Partition function of an Ising spin glass on the Grötzsch graph

Spins σ = ±1 on sites a to k have H = −ΣJσσ′ over 20 bonds.
J = 1: bc, bh, ce, de, ei
J = −1: ab, ad, ai, bf, cj, eh, gk
J = 3: ag, df, dj, fk, ik, jk
J = −3: cg, hk
Bound ln Z at kT = 4.

Bounds are rounded outwards (lower ones down, upper ones up), and the gaps between them come from the printed numbers.

As a trial state, keep only the tree ag, ai, bc, cg, df, dj, ei, fk, hk, ik. Correlations multiply along it, with t₁ = tanh(1/4) = 0.2449 and t₃ = tanh(3/4) = 0.6351, so the other bonds' J⟨σσ⟩ are: ab via gc, t₁t₃²; ad via ikf, t₁t₃³; bf via cgaik, −t₁²t₃⁴; bh via cgaik, −t₁²t₃⁴; ce via gai, t₁²t₃²; cj via gaikfd, −t₁t₃⁶; de via fki, t₁t₃³; eh via ik, t₁t₃²; gk via ai, t₁t₃²; jk via df, 3t₃³. Gibbs–Bogoliubov adds (3t₁t₃² + 3t₃³ + t₁²t₃² + 2t₁t₃³ − 2t₁²t₃⁴ − t₁t₃⁶)/T to 11 ln 2 + 7 ln cosh(3/4) + 3 ln cosh(1/4), so ln Z ≥ 9.820. Retuning the tree's correlations gives 10.043, with ei moving most, to 0.54.

If a random tree contains each bond with probability ρ, then H is the mean of tree models with couplings J/ρ, and convexity bounds ln Z from above. With the two trees
ag, bc, bh, cg, cj, de, df, ei, ik, jk
ab, ad, ai, bf, ce, dj, eh, fk, gk, hk
equally likely, ln Z ≤ 11 ln 2 + 6 ln cosh(1/2) + 4 ln cosh(3/2) ≤ 11.768. Weighting all spanning trees by Π|J| makes ρ = |J| times the effective resistance: it runs from about 0.32 on gk to about 0.71 on ik. The unrounded values give 11.377.

Any n sites can hold Σρ ≤ n − 1, and within that limit the best ρ evens out |J|/ρ. Taking the densest part each time, and then contracting it, gives the bonds among d, f, j, k, with Σ|J| = 12 for three tree bonds; then the rest, with Σ|J| = 24 for seven tree bonds. So ln Z ≤ 11 ln 2 + 3 ln cosh(1) + 7 ln cosh(6/7) ≤ 11.234, whatever the signs.

Splitting Z by the relative signs of some spins merges them into one, which feels the sum of their fields. Each line bounds one branch's ln Z with its own best ρ, after any constant ΣJσσ′/T among the merged spins.
f = j: field −b − c + 6d + 6k; 10 ln 2 + 2 ln cosh(3/2) + 7 ln cosh(6/7) ≤ 10.9495
f = −j: field −b + c; 10 ln 2 + 4 ln cosh(3/4) + 3 ln cosh(2/3) + 2 ln cosh(1/2) ≤ 8.8273
f = j = e: field −b + 7d − h + i + 6k; 9 ln 2 + ln cosh(7/4) + ln cosh(3/2) + 2 ln cosh(1) + 4 ln cosh(13/16) ≤ 10.2444
f = j = −e: field −b − 2c + 5d + h − i + 6k; 9 ln 2 + ln cosh(3/2) + ln cosh(5/4) + 2 ln cosh(1) + 4 ln cosh(15/16) ≤ 10.1452
f = −j = e: field −b + 2c + d − h + i; 9 ln 2 + 7 ln cosh(11/14) + ln cosh(1/2) ≤ 8.3278
f = −j = −e: field −b − d + h − i; 9 ln 2 + 4 ln cosh(3/4) + 3 ln cosh(2/3) + ln cosh(1/2) ≤ 8.0140
f = j = e = k: field −b + 7d − g − 4h + 4i; 3/2 + 8 ln 2 + ln cosh(7/4) + 2 ln cosh(1) + 4 ln cosh(13/16) ≤ 10.19574
f = j = e = −k: field −b + 7d + g + 2h − 2i; −3/2 + 8 ln 2 + ln cosh(7/4) + 2 ln cosh(3/4) + 4 ln cosh(11/16) ≤ 6.52738
f = j = −e = k: field −b − 2c + 5d − g − 2h + 2i; 3/2 + 8 ln 2 + ln cosh(5/4) + 3 ln cosh(5/6) + 3 ln cosh(3/4) ≤ 9.39531
f = j = −e = −k: field −b − 2c + 5d + g + 4h − 4i; −3/2 + 8 ln 2 + ln cosh(5/4) + 2 ln cosh(1) + 4 ln cosh(15/16) ≤ 7.09660
f = −j = e = k: field −b + 2c + d − g − 4h + 4i; 8 ln 2 + 2 ln cosh(1) + 4 ln cosh(7/8) + ln cosh(1/2) ≤ 7.90117
f = −j = e = −k: field −b + 2c + d + g + 2h − 2i; 8 ln 2 + 6 ln cosh(3/4) + ln cosh(1/2) ≤ 7.21489
f = −j = −e = k: field −b − d − g − 2h + 2i; 8 ln 2 + 2 ln cosh(3/4) + 4 ln cosh(5/8) + ln cosh(1/2) ≤ 6.91696
f = −j = −e = −k: field −b − d + g + 4h − 4i; 8 ln 2 + 2 ln cosh(1) + 4 ln cosh(3/4) + ln cosh(1/2) ≤ 7.56592
The table sums Z over these branches and those of further splits, giving each its own retuned tree for the lower bound. The spins are picked greedily for the upper bound, in an untimed search. Gaps are relative to ln Z − 11 ln 2, which by enumeration is 2.691.
spins merged | ln Z ≥ | ln Z ≤ | gap | time
fj | 10.141 | 11.063 | 34% | 0.1 s
fje | 10.192 | 11.015 | 31% | 0.2 s
fjek | 10.209 | 10.773 | 21% | 0.3 s
fjeka | 10.276 | 10.511 | 8.7% | 0.4 s
fjekac | 10.302 | 10.388 | 3.2% | 0.6 s
fjekacb | 10.315 | 10.316 | 0.037% | 0.1 s

Of ten rings of 4 bonds, abfd, bceh, cedj and cgkj are frustrated; of 31 rings of 5 bonds, 13 are frustrated. Enumeration gives the levels −30 (×4), −28 (×2), −26 (×2), −24 (×6), … and ln Z = 10.316. Bethe's choice ρ = 1 gives 10.062, which the bounds already show to be too low. At other temperatures, without branching, ln Z is bounded as follows.
T | tree ≥ | exact | reweighted ≤
16 | 7.75 | 7.79 | 7.88
8 | 8.15 | 8.29 | 8.61
2 | 16.57 | 16.76 | 18.98
1 | 31.39 | 31.47 | 36.71